Casimir bounds for Ni₈Cu₇ as a wheel of 14 with spokes to alternate sites

Sites 1, 3, 5, 7, 9, 11, 13, 15 are Ni²⁺ (s = 1); sites 2, 4, 6, 8, 10, 12, 14 are Cu²⁺ (s = 1/2). H = Σ J Sᵢ·Sⱼ over 21 bonds (model values, cm⁻¹):
J = 20 on 1–2, 1–14, 2–3, 3–4, 4–5, 5–6, 6–7, 7–8, 8–9, 9–10, 10–11, 11–12, 12–13, 13–14
J = 4 on 1–15, 3–15, 5–15, 7–15, 9–15, 11–15, 13–15
Bound E₀, the lowest of its 839,808 energies, by splitting H into solvable pieces.

Bounds, including those in the coupled state's steps, are rounded outwards (lower ones down, upper ones up). Gaps, the slack and its shares come from the printed numbers.

If H is a sum of pieces, E₀ is at least the sum of their lowest eigenvalues. S(A) sums the spins on the sites A, so S(A)² = Σ s(s+1) + 2Σ Sᵢ·Sⱼ. Two such spins of sizes a and b, coupled to c (written a ⊗ b → c), have S(A)·S(B) = [c(c+1) − a(a+1) − b(b+1)]/2. Images are under the 14 symmetries generated by (2 14)(3 13)(4 12)(5 11)(6 10)(7 9) and (1 3)(4 14)(5 13)(6 12)(7 11)(8 10).

Minimizing each bond, E₀ ≥ −14×20×(1/2)×(1 + 1) − 7×4×1×(1 + 1) = −336. That would need S₁₅·S(1,3,5,7,9,11,13) = −7×2 = −14, below its minimum −8.

A star is a site with some of its neighbours. A linear program shares the couplings among stars:
  4 S₁₅·S(1,3,5,7,9,11,13) ≥ −4×1×(7 + 1) = −32
  20 S₂·S(1,3) ≥ −20×(1/2)×(2 + 1) = −30 [7 images]
So E₀ ≥ −32 − 7×30 = −242. Bicliques such as S(1,3)·S(2,15) gain nothing.

Any state's mean energy bounds E₀ from above. A collinear state with 2, 4, 6, 8, 10, 12, 14, 15 down satisfies every bond and gives −14×10 − 7×4 = −168. In a coupled state Sᵢ acts as gᵢS(A) (projection theorem), with g = 1 at first. Joining A to B adds the energy K times the product S(A)·S(B), where K = Σ J gᵢgⱼ over the bonds between them:
  Align S(1,13) to 2: g = 1/2.
  Align S(3,5) to 2: g = 1/2.
  Align S(6,12,15) to 2: g = 1/4 for s = 1/2 and 1/2 for s = 1.
  Align S(7,9) to 2: g = 1/2.
  S(7,9) with S₈, 2 ⊗ 1/2 → 3/2: product (3.75 − 6 − 0.75)/2 = −1.5, K = 2×20×(1/2) = 20, energy −30; g scales by (6 − 1.5)/3.75 = 6/5 and −1/5.
  S(3,5) with S₄, 2 ⊗ 1/2 → 3/2: product (3.75 − 6 − 0.75)/2 = −1.5, K = 2×20×(1/2) = 20, energy −30; g scales by (6 − 1.5)/3.75 = 6/5 and −1/5.
  S(1,13) with S₁₄, 2 ⊗ 1/2 → 3/2: product (3.75 − 6 − 0.75)/2 = −1.5, K = 2×20×(1/2) = 20, energy −30; g scales by (6 − 1.5)/3.75 = 6/5 and −1/5.
  S(1,13,14) with S(3,4,5), 3/2 ⊗ 3/2 → 3: product (12 − 3.75 − 3.75)/2 = 2.25, K = 0, energy 0; g scales by 1/2 and 1/2.
  S(7,8,9) with S₁₁, 3/2 ⊗ 1 → 5/2: product (8.75 − 3.75 − 2)/2 = 1.5, K = 0, energy 0; g scales by (3.75 + 1.5)/8.75 = 3/5 and 2/5.
  S(7,8,9,11) with S₁₀, 5/2 ⊗ 1/2 → 2: product (6 − 8.75 − 0.75)/2 = −1.75, K = 20×(9/25) + 20×(2/5) = 15.2, energy −26.6; g scales by (8.75 − 1.75)/6 = 7/6 and −1/6.
  S(1,3,4,5,13,14) with S₂, 3 ⊗ 1/2 → 5/2: product (8.75 − 12 − 0.75)/2 = −2, K = 2×20×(3/10) = 12, energy −24; g scales by (12 − 2)/8.75 = 8/7 and −1/7.
  S(1…5,13,14) with S(7…11), 5/2 ⊗ 2 → 9/2: product (24.75 − 8.75 − 6)/2 = 5, K = 0, energy 0; g scales by (8.75 + 5)/24.75 = 5/9 and 4/9.
  S(1…5,7…11,13,14) with S(6,12,15), 9/2 ⊗ 2 → 5/2: product (8.75 − 24.75 − 6)/2 = −11, K = 4×4×(4/21)×(1/2) + 2×20×(4/21)×(1/4) + 20×(14/75)×(1/4) + 2×4×(14/75)×(1/2) + 20×(28/135)×(1/4) + 4×(28/135)×(1/2) > 6.5604, energy < −72.16.
So E₀ ≤ −3×30 − 26.6 − 24 − 72.16 = −212.76, with S = 5/2.

method | certified E₀ | relative gap to −232.40
21 bonds | ≥ −336.00 | 45%
+ 155 stars | ≥ −242.00 | 4.1%
+ 7 bicliques | ≥ −242.00 | 4.1%
+ mixtures of S(A)², S(B)², S(A)·S(B) on pairs, ≤ 6 connected sites, stars or bicliques (<0.1 s) | ≥ −242.00 | 4.1%
SDP, ⟨O†O⟩ ≥ 0 for O linear in the spins (12 moments, <0.1 s) | ≥ −398.93 | 72%
SDP, O quadratic (399 moments, 0.7 s) | ≥ −234.14 | 0.75%
collinear | ≤ −168.00 | 28%
coupled | ≤ −212.76 | 8.5%
matrix-product state (80 multiplets kept, S = 5/2, 2 s) | ≤ −232.40 | 0

Uncertified ⟨Sᵢ·Sⱼ⟩, averaged over images, in the matrix-product state (coupled state in brackets): −0.726 (−0.654) on 1–2, −1.039 (−1.055) on 1–15. The last split's slack, −232.4 + 242 = 9.6, divides among its pieces by how far their means in that state (from unrounded correlations) exceed their minima:
piece | mean | minimum | share with images
20 S₂·S(1,3) | −29.044 | −30 | 70%
4 S₁₅·S(1,3,5,7,9,11,13) | −29.1 | −32 | 30%